A donor in a prolate valley and a magnetic field

The masses along x, y and z are 1, 1 and 5. In effective atomic units H = ½(p_x + A_x)² + ½(p_y + A_y)² + 0.1p_z² − 1/r, with A = ½(−y, x, 0) for a field B = 1. Enclose E, the lowest level with L_z = m = 0 and odd parity under z → −z, in the 3D continuum.

Bounds are rounded outwards (lower ones down, upper ones up). Gaps and percentages come from the printed numbers.

Without the attraction the spectrum starts at E₀ = 0.5, the lowest Landau level.

Lowering every inverse mass to 0.2 and dropping the harmonic term leaves a Coulomb level with n = 2, so E ≥ −1/(2·0.2·2²) ≥ −0.6250. The kinetic energy contains 0.1(p_x² + p_y² + p_z²) and 0.4(p_x² + p_y²). Each can take part of the charge, as a Coulomb problem in 3 and 2 dimensions with n ≥ 2 and 1/2. Shares in the ratio 0.8 : 0.2 give E ≥ −1/2 ≥ −0.5000. From above, the trial function r e^(−λr) with nℓ = 2p has ⟨H⟩ = 0.26λ² − 0.5λ + 0.375/λ², and λ = 1.4 gives E ≤ 0.0010.

To prove E ≥ ε, show that H − ε has no negative eigenvalue. For a share t of the kinetic energy, write H − ε = [t(p² + λ²)/2 − 1/r] + W. The bracket is diagonal in the Sturmians, which are Coulomb functions with the common exponent λ and ⟨1/r⟩ = 1. Its entries are tλn − 1, with n = radial nodes + ℓ + 1, so only the first few are negative. W is a sum of squares ‖Xψ‖². Projecting each Xψ on a few Sturmians can only lower it, and leaves a finite matrix (Bazley–Fox).

Take t = 0.2, λ = 2.2 and ε = −0.0841, so that W = 0.4|p_x − ip_y − ½i(x − iy)|² + 0.025(x² + y²) + 0.0001 in this sector, where |X|² means X†X. Drop the last term, which is positive. Let c₁ to c₈ be ψ's coefficients on (nℓ) = 2p, 3p, 4p, 4f, 5p, 5f, 6p, 6f. The bracket is nonnegative on all others, and on these it gives
  −0.12c₁² + 0.32c₂² + 0.76c₃² + 0.76c₄² + 1.2c₅² + 1.2c₆² + 1.64c₇² + 1.64c₈².
Projected on n ≤ 4, the term in |p_x − ip_y − ½i(x − iy)|² adds
  0.3632(c₁ + 0.9602c₂ − 0.2783c₃ + 1.532c₄ − 0.5682c₅ + 0.8165c₆ + 0.08462c₇ − 0.1357c₈)²
  + 0.09939(c₂ + 2.115c₃ − 1.432c₄ − 2.333c₅ + 3.551c₆ + 0.2953c₇ − 0.4736c₈)².
The term in x² + y² adds
  0.01409(c₁ − (3/2)c₂ + (3√10/10)c₃ − (2√10/5)c₄ − (√5/10)c₅ + (√5/5)c₆)²
  + 0.02465(c₂ − (3√10/5)c₃ + (8√10/35)c₄ + (3√5/5)c₅ − (22√5/35)c₆ − (2√35/35)c₇ + (6√10/35)c₈)².
The sum has the diagonal 0.257, 0.811, 1.33, 1.85, 1.90, 2.75, 1.65, 1.68. Eliminating c₈ down to c₁ gives the pivots 1.68, 1.65, 2.70, 1.51, 1.85, 0.978, 0.550, 0.029. With no negative pivots, E ≥ −0.0841.

Now every square is projected on n ≤ N + 1 and ℓ ≤ max ℓ + 1. The upper bound is Rayleigh–Ritz's on n ≤ N, with its own λ, and both are checked in interval arithmetic.
N | max ℓ | functions | λ | t | lower | upper | gap/binding | seconds, given λ
2 | 1 | 1 | 2.6 | 0.148 | −0.075 | 0.001 | 0.14 | 0.06
3 | 2 | 2 | 2.2 | 0.19 | −0.063 | −0.013 | 0.091 | 0.06
4 | 3 | 4 | 3 | 0.11 | −0.0507 | −0.0427 | 0.015 | 0.06
6 | 5 | 9 | 4 | 0.064 | −0.04843 | −0.04752 | 0.0017 | 0.06
8 | 7 | 16 | 4 | 0.064 | −0.048140 | −0.048001 | 2.5e-4 | 0.06
11 | 10 | 30 | 5 | 0.042 | −0.0480984 | −0.0480884 | 1.8e-5 | 0.07
15 | 14 | 56 | 6 | 0.029 | −0.04809370 | −0.04809314 | 1.0e-6 | 0.08
21 | 18 | 108 | 6 | 0.029 | −0.048093337 | −0.048093276 | 1.1e-7 | 0.09
The binding energy obeys 0.548093276 ≤ E₀ − E ≤ 0.548093337, and relative gaps use its lower end. The earlier lower bounds fall short of the best upper one by 105% (heaviest mass), 82% (split charge) and 6.6% (the worked projection).

At N = 11 and ε = −0.0480984, W = 0.479|p_x − ip_y − ½i(x − iy)|² + 0.00525(x² + y²) + 0.079p_z² + 0.0020984. Without the term in |p_x − ip_y − ½i(x − iy)|², the bound is −0.58; without x² + y², the bound is −0.0556; without p_z², the bound is −0.40.

Keeping only the lowest angular momenta, at N = 11 and the same λ, with t searched afresh:
max ℓ | its weight in ψ at N = 21 (uncertified) | lower | upper
1 | 0.9560 | −0.080 | −0.015
3 | 0.0415 | −0.0499 | −0.0439
5 | 0.0023 | −0.04824 | −0.04770
7 | 1.3e-4 | −0.048109 | −0.048057

The best Ritz function's moments (uncertified), with the first trial's in brackets, are ⟨1/r⟩ ≈ 0.799 (0.700), ⟨x² + y²⟩ ≈ 1.40 (1.53), ⟨z²⟩ ≈ 1.22 (2.30), ⟨p_x² + p_y²⟩ ≈ 0.742 (0.784) and ⟨p_z²⟩ ≈ 2.04 (1.18).

Other levels, bounded the same way:
sector | level | lower | upper | level − E ≥ | ≤
m = 0, even in z | 1 | −0.67653 | −0.67642 | −0.62844 | −0.62832
m = −1, even in z | 1 | −0.05750 | −0.05749 | −0.00941 | −0.00939
m = −1, odd in z | 1 | 0.13325 | 0.13327 | 0.18134 | 0.18137

Varying B:
B | E₀ | binding at least | at most
0.3 | 0.15 | 0.40689 | 0.40690
0.7 | 0.35 | 0.49837 | 0.49840
1 | 0.5 | 0.54809 | 0.54810
1.4 | 0.7 | 0.60116 | 0.60118